Quantum bond vibrations in a C₁₃H₁₁⁻ skeleton with one six-membered ring and one seven-membered ring

In a Su–Schrieffer–Heeger model without Coulomb terms, 14 π electrons in all, each of spin ½, move on 13 carbon atoms, bonded along 1–2–3–4–5–6–7–8–3, 6–13–12–11–10–9–7. The one-electron matrix h has −t on each of the 14 bonds, and each t is the coordinate of its own untruncated oscillator, with the potential (t − 1)²/κ and the quantum ω. In units of an unstrained bond's hopping, κ = 0.8 and ω = 0.05. Enclose the ground energy E, counted from the free oscillators' zero-point energy.

Bounds are rounded outwards (lower ones down, upper ones up), and both terms of a bond's energy are rounded so as to lower it. The tables' gaps come from the printed numbers.

At t = 1, det(x + h) = x¹³ − 14x¹¹ + 73x⁹ − 179x⁷ − 2x⁶ + 213x⁵ + 10x⁴ − 114x³ − 12x² + 21x + 4. The occupied Hückel levels are −2.332, −1.839, −1.459, −1.360, −0.912, −0.667, 0.214, which before rounding give −16.711. A Lewis structure that doubles 2–3, 4–5, 6–13, 7–8, 9–10, 11–12, at t = 1.8, gives E ≤ −6·2.8 = −16.8.

At any geometry the electrons' energy is at least −tr|X| + μ, with X = h − μ, and tr|X| ≤ tr(A + XA⁻¹X)/2 for every matrix A > 0. That is quadratic in the t's, so H lies above a set of softened harmonic oscillators. For μ = 0 and a diagonal A, each atom adds −A/2. A bond gains −ct², with c the mean of 1/A on its two atoms, and its ground energy is −c/(1 − κc) + (ω/2)(√(1 − κc) − 1).
A = 2.3, as in McClelland's bound, gives E ≥ −13·1.15 − 14(0.6667 + 0.0049) = −24.3524. Better, take A = 1.7 on the one atom with one bond, 2.2 on the nine atoms with two bonds and 2.6 on the three atoms with three bonds:
one bond of type 1–2: c = 195/374, 1 − κc = 109/187, energy −0.8945 − 0.006
five bonds of type 2–2: c = 5/11, 1 − κc = 7/11, energy −0.7143 − 0.0051
seven bonds of type 2–3: c = 60/143, 1 − κc = 95/143, energy −0.6316 − 0.0047
one bond of type 3–3: c = 5/13, 1 − κc = 9/13, energy −0.5556 − 0.0042
So E ≥ −(1·1.7 + 9·2.2 + 3·2.6)/2 − 1·0.9005 − 5·0.7194 − 7·0.6363 − 1·0.5598 = −24.1614.

From above, relaxing the bonds to t = 1 + κp, with p the bond order, moves the levels to −3.39, −2.71, −2.16, −2.02, −1.43, −1.13, 0.23, at an elastic cost of 4.277. From the unrounded levels, that determinant gives E ≤ −20.936, and mixing in states with one phonon and one electron–hole pair gives E ≤ −20.967 (20 ms). The unrounded levels' HOMO–LUMO gap goes from 0.292 to 0.677. The tables give upper minus lower bound relative to the upper bound's gain over Hückel, here 4.256. The choice A = |X|, with μ at the Fermi level, makes the inequality exact at one geometry. At the relaxed one its diagonal is 1.64, 2.07, 2.27, 1.96, 1.97, 2.25, 2.27, 1.92, 1.82, 2.01, 1.81, 2.01, 1.80. The first two rows are worked above, and the last bound is a separate certificate with a full matrix A.
A | E ≥ | gap
a number | −24.3524 | 80%
by number of bonds | −24.1614 | 75%
|X| with every t ≈ 1.48 | no bound: the oscillators are unstable | undefined
|X| at the relaxed geometry | no bound: the oscillators are unstable | undefined
optimized (0.2 s) | −21.119 | 3.6%

The optimized A leaves frequencies of 0.07, 0.26, 0.45, 0.48, 0.51, 0.53, 0.59, 0.64, 0.69, 0.72, 0.75, 0.76, 0.79, 0.81 times ω. Against the determinant it loses 0.183, 18% of that in the potential's minimum and 82% in zero-point energy, while the phonon admixture gains 0.031. Uncertified:
bonds | Hückel p | relaxed t | mean t in the lower bound
1–2 | 0.88 | 1.74 | 1.73
2–3 | 0.44 | 1.28 | 1.29
3–4 | 0.63 | 1.54 | 1.49
3–8 | 0.52 | 1.42 | 1.45
4–5 | 0.63 | 1.49 | 1.52
5–6 | 0.62 | 1.52 | 1.49
6–7 | 0.53 | 1.43 | 1.40
6–13 | 0.44 | 1.31 | 1.35
7–8 | 0.67 | 1.57 | 1.54
7–9 | 0.39 | 1.25 | 1.31
9–10 | 0.74 | 1.64 | 1.58
10–11 | 0.56 | 1.41 | 1.43
11–12 | 0.60 | 1.48 | 1.47
12–13 | 0.70 | 1.58 | 1.55

one change | range of relaxed t | E ≥, relaxed A | E ≥, optimized A | E ≤ | gap
ω = 0.03 | as above | unstable | −21.059 | −20.955 | 2.5%
ω = 0.3 | as above | unstable | −21.780 | −21.093 | 16%
ω = 0.5 | as above | unstable | −22.234 | −21.173 | 24%
ω = 1 | as above | unstable | −23.234 | −21.328 | 41%
κ = 0.1 | 1.04 to 1.09 | −17.261 | −17.261 | −17.238 | 4.4%
κ = 0.2 | 1.07 to 1.18 | −17.811 | −17.809 | −17.767 | 4.0%
κ = 0.3 | 1.11 to 1.27 | −18.361 | −18.358 | −18.297 | 3.8%
κ = 1.2 | 1.32 to 2.13 | unstable | −23.390 | −23.124 | 4.1%
κ = 1.5 | 1.35 to 2.42 | unstable | −25.122 | −24.753 | 4.6%